59 particles with the Coulomb repulsion 1/r in a periodic 2D cell

59 identical classical particles lie in a periodic cell of area 59, which is a 60° rhombus. They and their images interact by v(r) = 1/r, in a uniform neutralizing background. Enclose e₀, the least value of the energy per particle e.

Bounds, including those on the frustration, are rounded outwards (lower ones down, upper ones up) after allowing for numerical error, which can move even a round value. Gaps come from the printed bounds.

The edges are 8.254, 8.254, and the wave exp(2πik·x) with indices (n₁ n₂) has k² = q/51.095, where q = n₁² + n₂² − n₁n₂. Take Ewald's split v = s + w with s = erfc(√π r)/r, and let a hat denote the Fourier transform. Then e = b + ½ Σ s(r) + ½ Σ m ŵ(k). The first sum is over a particle's partners and images, averaged over particles, and the second over k ≠ 0, with m = |Σ exp(2πik·x)|²/3481. The constant is b = [−ŝ(0) − w(0)]/2 = −2. Both sums are nonnegative, so e₀ ≥ −2.0001.

A Bravais lattice fits if its reciprocal basis has integer indices with determinant ±59. The best found are:
basis | q | first three r (partners) | ½ Σ s | ½ Σ m ŵ | e, at most
(8 5) (1 8) | 49, 57 | 0.979 (2), 1.056 (2), 1.243 (2) | 0.0235802 | 0.0235802 | −1.95283
(1 7) (9 4) | 43, 61 | 0.917 (2), 1.093 (2), 1.378 (2) | 0.02961 | 0.02961 | −1.9407
(5 7) (7 −2) | 39, 67 | 0.874 (2), 1.145 (2), 1.42 (2) | 0.0367 | 0.0367 | −1.9266
(7 4) (1 9) | 37, 73 | 0.851 (2), 1.195 (2), 1.335 (2) | 0.04165 | 0.04165 | −1.9167
The best of 304 numerical descents is lower by 0.00435. A particle's nearest partners average 5.22 at 0.95–1.13, 0.24 at 1.14–1.15, 0.14 at 1.17, 0.068 at 1.20, 0.14 at 1.24–1.25 and 0.14 at 1.33, and its verified energy gives e₀ ≤ −1.95718.

Following Delsarte and Yudin, move a function g(x) = Σ g_k cos(2πk·x)/59 from the first sum to the second. Both stay nonnegative if g lies below s summed over images and g_k ≥ −ŵ(k), and the bound rises by [g₀ − g(0)]/2. Linear programs find g, and Taylor bounds on boxes prove the inequality. Gaps are relative to the 0.0428 between b and the upper bound. Unused waves have g_k = 0, so their ½ Σ m ŵ is dropped, which is listed for the best trial on the same scale. The relaxed (dual) optimum can give an unused wave an impossible m ≤ −0.002, and the first with k² < 5.5 is named.
q up to | waves | lower bound | gap | dropped | violated | seconds
16 | 60 | −1.9968 | 93% | 50% | m(5 3) = −0.22 | 0.1
31 | 120 | −1.9849 | 65% | 49% | m(6 6) = −0.26 | 0.2
57 | 210 | −1.9801 | 54% | 5.7% | m(9 8) = −0.15 | 0.4
112 | 420 | −1.96073 | 8.3% | under 0.1% | m(12 9) = −0.20 | 0.3
171 | 624 | −1.96029 | 7.3% | under 0.1% | m(15 11) = −0.0025 | 0.9
256 | 930 | −1.96027 | 7.2% | under 0.1% | m(18 13) = −0.10 | 0.7
So −1.96027 ≤ e₀ ≤ −1.95718.

Some waves of the best certificate, with m averaged over those related by symmetry (uncertified; 0 means zero within the solvers' tolerance):
indices | number | q | k | ŵ | ŵ + g_k | m, relaxed | m, trial
(1 1) | 6 | 1 | 0.140 | 5.19 | 5.22 | 0 | 2×10⁻⁶
(2 1) | 6 | 3 | 0.242 | 2.24 | 2.27 | 0 | 1×10⁻⁶
(2 2) | 6 | 4 | 0.280 | 1.73 | 1.75 | 0 | 1×10⁻⁵
(6 6) | 6 | 36 | 0.839 | 0.0421 | 0.0218 | 0 | 0.0002
(7 4) | 12 | 37 | 0.851 | 0.0387 | 0.0179 | 0 | 8×10⁻⁵
(7 5) | 12 | 39 | 0.874 | 0.0327 | 0.0134 | 0 | 0.00030
(7 6) | 12 | 43 | 0.917 | 0.0234 | 0.00710 | 0 | 0.0067
(8 4) | 6 | 48 | 0.969 | 0.0156 | 0.0019 | 0 | 0.0020
(7 7) | 6 | 49 | 0.979 | 0.0144 | 0.0020 | 0 | 0.00045
(8 5) | 12 | 49 | 0.979 | 0.0144 | 0.0015 | 0 | 0.0096
(8 6) | 12 | 52 | 1.009 | 0.0113 | 0.00066 | 0 | 0.025
(8 7) | 12 | 57 | 1.056 | 0.00768 | 0 | 0.26 | 0.32
(9 5) | 12 | 61 | 1.093 | 0.00564 | 0 | 0.20 | 0.0012
(9 6) | 12 | 63 | 1.110 | 0.00485 | 9.3×10⁻⁵ | 0 | 0.0041
(8 8) | 6 | 64 | 1.119 | 0.00449 | 0 | 0.077 | 0.041
(9 7) | 12 | 67 | 1.145 | 0.00358 | 0.00034 | 0 | 0.051
(9 8) | 12 | 73 | 1.195 | 0.00229 | 0.00065 | 0 | 0.033
(10 5) | 6 | 75 | 1.212 | 0.00197 | 0.0016 | 0 | 1×10⁻⁵
(10 6) | 12 | 76 | 1.220 | 0.00183 | 0.0016 | 0 | 3×10⁻⁵
(10 7) | 12 | 79 | 1.243 | 0.00147 | 0.0016 | 0 | 0.0051
Over all waves, and from unrounded values, the trial's ½ Σ (ŵ + g_k) m is 51% of the gap, with 9% from (7 6), and its pairs' s − g is the rest.

The infinite triangular crystal has e = −1.960516. This cell provably frustrates it, by between 0.00024 and 0.0034 per particle.